A ground-state bootstrap for a spin-½ chain with XYY and Z terms

Each site n ∈ ℤ has a spin ½, with Pauli matrices Xₙ, Yₙ, Zₙ, and

H = Σₙ [XₙYₙ₊₁Yₙ₊₂ + 0.5 Zₙ].

Without a trial state, bound ⟨ZₙZₙ₊₁⟩ and the energy per site, e, in every translation-invariant ground state.

Bounds are rounded outwards (lower ones down, upper ones up). Widths and percentages come from the printed bounds.

A ground state is stationary and no local operator A can lower its energy, so ⟨[H, A]⟩ = 0 and ⟨A†[H, A]⟩ ≥ 0. Here

[H, Xₙ] = 2i(0.5Yₙ − Xₙ₋₂Yₙ₋₁Zₙ − Xₙ₋₁ZₙYₙ₊₁),
[H, Yₙ] = 2i(−0.5Xₙ + ZₙYₙ₊₁Yₙ₊₂),
[H, Zₙ] = 2i(Xₙ₋₂Yₙ₋₁Xₙ + Xₙ₋₁XₙYₙ₊₁ − YₙYₙ₊₁Yₙ₊₂).

A semidefinite program over locally translation-invariant density matrices on four spins gives only ⟨ZₙZₙ₊₁⟩ ≥ −1. Each line adds one equation, or the real part of one inequality, rescaled and with its strings translated to the origin. It was picked for its gain and brevity, from up to 12 violated ones tried at that step. Its value at the previous optimum and the program's new bound follow. Any last steps that gained almost nothing are left out.
- A = X₂ − iY₂ − Z₁X₂: ⟨Z₁ − 2Z₁Z₂ + 8X₁Y₂Y₃⟩ ≤ −2 (was 2.00), and now ⟨ZₙZₙ₊₁⟩ ≥ −0.864.
- A = Y₁X₂X₃: ⟨X₁X₂X₃ − Y₁X₂Y₃ − Y₁Y₂X₃ + 2Z₁Z₂Z₃ + 2X₁Z₃X₄ + 2Y₁Z₃Y₄⟩ = 0 (was −0.49), and now ⟨ZₙZₙ₊₁⟩ ≥ −0.855.

Starting afresh from ⟨ZₙZₙ₊₁⟩ ≤ 1:
- A = X₁X₂ − 2iY₁X₂: ⟨5Z₁ + 2Z₁Z₂ + 6X₁Y₂Y₃⟩ ≤ −2 (was 2.00), and still ⟨ZₙZₙ₊₁⟩ ≤ 1.
- A = Y₁X₂X₃: ⟨X₁X₂X₃ − Y₁X₂Y₃ − Y₁Y₂X₃ + 2Z₁Z₂Z₃ + 2X₁Z₃X₄ + 2Y₁Z₃Y₄⟩ = 0 (was −1.85), and now ⟨ZₙZₙ₊₁⟩ ≤ 0.953.
- A = X₁X₂ − 2iY₁X₂ − Y₁Y₂: ⟨4Z₁ + 2Z₁Z₂ + 4X₁Y₂Y₃ + Y₁X₂Y₃⟩ ≤ −2 (was −1.28), and now ⟨ZₙZₙ₊₁⟩ ≤ 0.926.

Starting afresh from e ≤ 0.822:
- A = 2X₁X₂ − iX₁Y₂ − 2iY₁X₂: ⟨13Z₁ + 6Z₁Z₂ − 4X₁X₂X₃ + 15X₁Y₂Y₃ + 4X₁Y₂Y₃Z₄⟩ ≤ −6 (was 20.03), and now e ≤ 0.173.
- A = 2X₁ − 2iY₁ + iY₁Z₂: ⟨5Z₁ − 4Z₁Z₂ + 8X₁X₂X₃ + 28X₁Y₂Y₃⟩ ≤ −8 (was 11.96), and now e ≤ −0.179.
- A = 2X₂ − 2iY₂ − Z₁X₂: ⟨5Z₁ − 4Z₁Z₂ + 26X₁Y₂Y₃⟩ ≤ −8 (was −3.74), and now e ≤ −0.233.

The state may be averaged over complex conjugation and over the Pauli strings that commute with H, which settles many equations. With the remaining ones that fit the window (for single strings A within it), and the inequalities of all A on k adjacent spins, the bounds are as follows. Widths are those of e, relative to the estimate |e| ≈ 0.74162 from the trial state below.

spins | k | equations | ⟨ZₙZₙ₊₁⟩ | e | width / |e| | time
3 | 1 | 0 | −1 to 1 | −1.119 to −0.271 | 114% | 0.06 s
4 | 2 | 2 | −0.854 to 0.923 | −0.814 to −0.365 | 61% | 0.07 s
5 | 3 | 11 | −0.453 to 0.845 | −0.764 to −0.566 | 27% | 0.2 s
6 | 4 | 33 | 0.263 to 0.841 | −0.764 to −0.662 | 14% | 3 s

A matrix-product state of bond dimension 32 has ⟨ZₙZₙ₊₁⟩ = 0.8228 and proves e ≤ −0.74162. On six spins:

conditions | ⟨ZₙZₙ₊₁⟩
equations only | −1 to 0.853
equations, k = 1 | −0.785 to 0.850
equations, k = 2 | −0.724 to 0.845
equations, k = 3 | −0.409 to 0.841
equations, k = 4 | 0.263 to 0.841
e ≤ −0.74162 only | 0.601 to 0.894
equations, k = 4, e ≤ −0.74162 | 0.649 to 0.830

The interval from commutators, of width 0.578, is 2.0 times wider than the one from the trial energy, of width 0.293. On six spins positivity alone gives e ≥ −0.764, and commutators add nothing to these digits. Without a trial state, the best bounds are 0.263 ≤ ⟨ZₙZₙ₊₁⟩ ≤ 0.841 and −0.764 ≤ e ≤ −0.662. They come from the first table's row for six spins. The programs' certificates are not printed.